Casimir bounds for spins 2 on a rectified triangular prism

All 9 sites have spin s = 2. H = Σ J Sᵢ·Sⱼ over 18 bonds:
J = 1 on the path 1–2–…–9, 1–3, 1–5, 1–6, 2–6, 2–7, 3–8, 4–8, 4–9, 5–9, 7–9
Bound E₀, the lowest of its 1,953,125 energies, by splitting H into solvable pieces.

Bounds are rounded outwards (lower ones down, upper ones up). Gaps, the slack and its shares come from the printed numbers.

If H is a sum of pieces, E₀ is at least the sum of their lowest eigenvalues. S(A) sums the spins on the sites A, so S(A)² = Σ s(s+1) + 2Σ Sᵢ·Sⱼ. Two such spins of sizes a and b, coupled to c (written a ⊗ b → c), have S(A)·S(B) = [c(c+1) − a(a+1) − b(b+1)]/2. Images are under the 12 symmetries generated by (1 2)(4 8)(5 7), (2 6)(3 5)(8 9) and (1 4)(2 8)(6 9).

Minimizing each bond, E₀ ≥ −18×2×(2 + 1) = −108. That would need S₁·S(2,3,5,6) = −4×6 = −24, below its minimum −18.

A star is a site with some of its neighbours. A linear program shares the couplings among stars:
  0.5 S₁·S(2,3,5,6) ≥ −0.5×2×(8 + 1) = −9 [6 images]
  0.5 S₃·S(1,2,4,8) ≥ −0.5×2×(8 + 1) = −9; likewise S₅·S(1,4,6,9) and S₇·S(2,6,8,9)
Pairs in several pieces get their full J: 2×0.5 = 1 on 1–2, 1–3 (and pairs equivalent by symmetry). So E₀ ≥ −6×9 − 3×9 = −81. No weights do better: ⟨Sᵢ·Sⱼ⟩ = −4.5 on 1–2, 1–3, 1–5, 1–6, 2–3, 2–6, 2–7, 3–4, 3–8, 4–5, 4–8, 4–9, 5–6, 5–9, 6–7, 7–8, 7–9, 8–9 obeys all such inequalities at this energy. But it makes S(1,2,3)² = 18 + 2×(−3×4.5) = −9, below its minimum 0.

Adding triangles:
  0.5 S(1,2,3)² ≥ 0; likewise S(1,5,6)², S(2,6,7)², S(3,4,8)², S(4,5,9)² and S(7,8,9)²
Subtract the squares' s(s+1) terms, 9×6 = 54. So E₀ ≥ −54. Bicliques such as S(1,2)·S(3,6) gain nothing.

S(A)², S(B)² and S(A)·S(B) commute, so mixed pieces are solvable too, bonded or not:
  0.258 S₁·S(2,3,5,6) + 0.052 S(2,3,5,6)² is least at 2 ⊗ 4 → 2: 0.258×(−10) + 0.052×20 = −1.54 [6 images]
  −0.094 S₁·S(4,7,8,9) + 0.032 S(4,7,8,9)² is least at 2 ⊗ 2 → 4: −0.094×4 + 0.032×6 = −0.184 [6 images]
  0.47 S₃·S(1,2,4,8) + 0.094 S(1,2,4,8)² is least at 2 ⊗ 5 → 3: 0.47×(−12) + 0.094×30 = −2.82 [3 images]
  −0.156 S₃·S(5,6,7,9) + 0.052 S(5,6,7,9)² is least at 2 ⊗ 3 → 5: −0.156×6 + 0.052×12 = −0.312 [3 images]
  −0.292 S₁·S₄ ≥ −0.292×2×2 = −1.168; likewise S₂·S₈ and S₆·S₉
  −0.022 S₁·S₇ ≥ −0.022×2×2 = −0.088; likewise S₂·S₅, S₃·S₆, S₃·S₉, S₄·S₇ and S₅·S₈
Pairs in several pieces get their full J: 2×0.258 + 0.188 + 0.104 + 3×0.064 = 1 on 1–2; 0.47 + 0.258 + 2×0.104 + 0.064 = 1 on 1–3; 2×0.188 + 0.104 − 2×0.094 − 0.292 = 0 on 1–4; 2×0.104 + 0.064 − 0.022 − 0.094 − 0.156 = 0 on 1–7; 0.188 − 2×0.094 = 0 on 1–8; 3×0.104 − 2×0.156 = 0 on 3–5 (and pairs equivalent by symmetry). Subtract the squares' s(s+1) terms, 3.768×6 = 22.608. So E₀ ≥ −6×1.54 − 6×0.184 − 3×2.82 − 3×0.312 − 3×1.168 − 6×0.088 − 22.608 = −46.38.

Any state's mean energy bounds E₀ from above. A collinear state with 3, 5, 7 down frustrates 1–2, 1–6, 2–6, 4–8, 4–9, 8–9 and gives −12×4 + 6×4 = −24. In a coupled state Sᵢ acts as gᵢS(A) (projection theorem), with g = 1 at first. Joining A to B adds the energy K times the product S(A)·S(B), where K = Σ J gᵢgⱼ over the bonds between them:
  Align S(1,4,7) to 6: g = 1/3.
  Align S(2,5,8) to 6: g = 1/3.
  Align S(3,6,9) to 6: g = 1/3.
  S(1,4,7) with S(3,6,9), 6 ⊗ 6 → 6: product (42 − 42 − 42)/2 = −21, K = 6×1×(1/3)×(1/3) = 2/3, energy −14; g scales by 1/2 and 1/2.
  S(1,3,4,6,7,9) with S(2,5,8), 6 ⊗ 6 → 0: product (0 − 42 − 42)/2 = −42, K = 12×1×(1/6)×(1/3) = 2/3, energy −28.
So E₀ ≤ −14 − 28 = −42, with S = 0.

method | certified E₀ | relative gap to −44.211
18 bonds | ≥ −108.000 | 144%
+ 99 stars | ≥ −81.000 | 83%
+ 8 triangles | ≥ −54.000 | 22%
+ 9 bicliques | ≥ −54.000 | 22%
27 pieces as above | ≥ −46.380 | 4.9%
best mixed pieces found (<0.1 s) | ≥ −46.376 | 4.9%
SDP, ⟨O†O⟩ ≥ 0 for O linear in the spins (6 moments, <0.1 s) | ≥ −54.001 | 22%
SDP, O quadratic (80 moments, <0.1 s) | ≥ −45.312 | 2.5%
collinear | ≤ −24.000 | 46%
coupled | ≤ −42.000 | 5.0%
matrix-product state (80 multiplets kept, S = 0, 1 s) | ≤ −44.211 | 0

Uncertified ⟨Sᵢ·Sⱼ⟩, averaged over images, in the matrix-product state (coupled state in brackets): −2.22 (−2.33) on 1–2, −2.57 (−2.33) on 1–3. The last split's slack, −44.211 + 46.38 = 2.169, divides among its pieces by how far their means in that state (from unrounded correlations) exceed their minima:
piece | mean | minimum | share with images
0.258 S₁·S(2,3,5,6) + 0.052 S(2,3,5,6)² | −1.438 | −1.54 | 28%
0.47 S₃·S(1,2,4,8) + 0.094 S(1,2,4,8)² | −2.646 | −2.82 | 24%
−0.094 S₁·S(4,7,8,9) + 0.032 S(4,7,8,9)² | −0.121 | −0.184 | 17%
−0.156 S₃·S(5,6,7,9) + 0.052 S(5,6,7,9)² | −0.216 | −0.312 | 13%
−0.292 S₁·S₄ | −1.080 | −1.168 | 12%
−0.022 S₁·S₇ | −0.070 | −0.088 | 5%
Rounding makes the shares total 99%.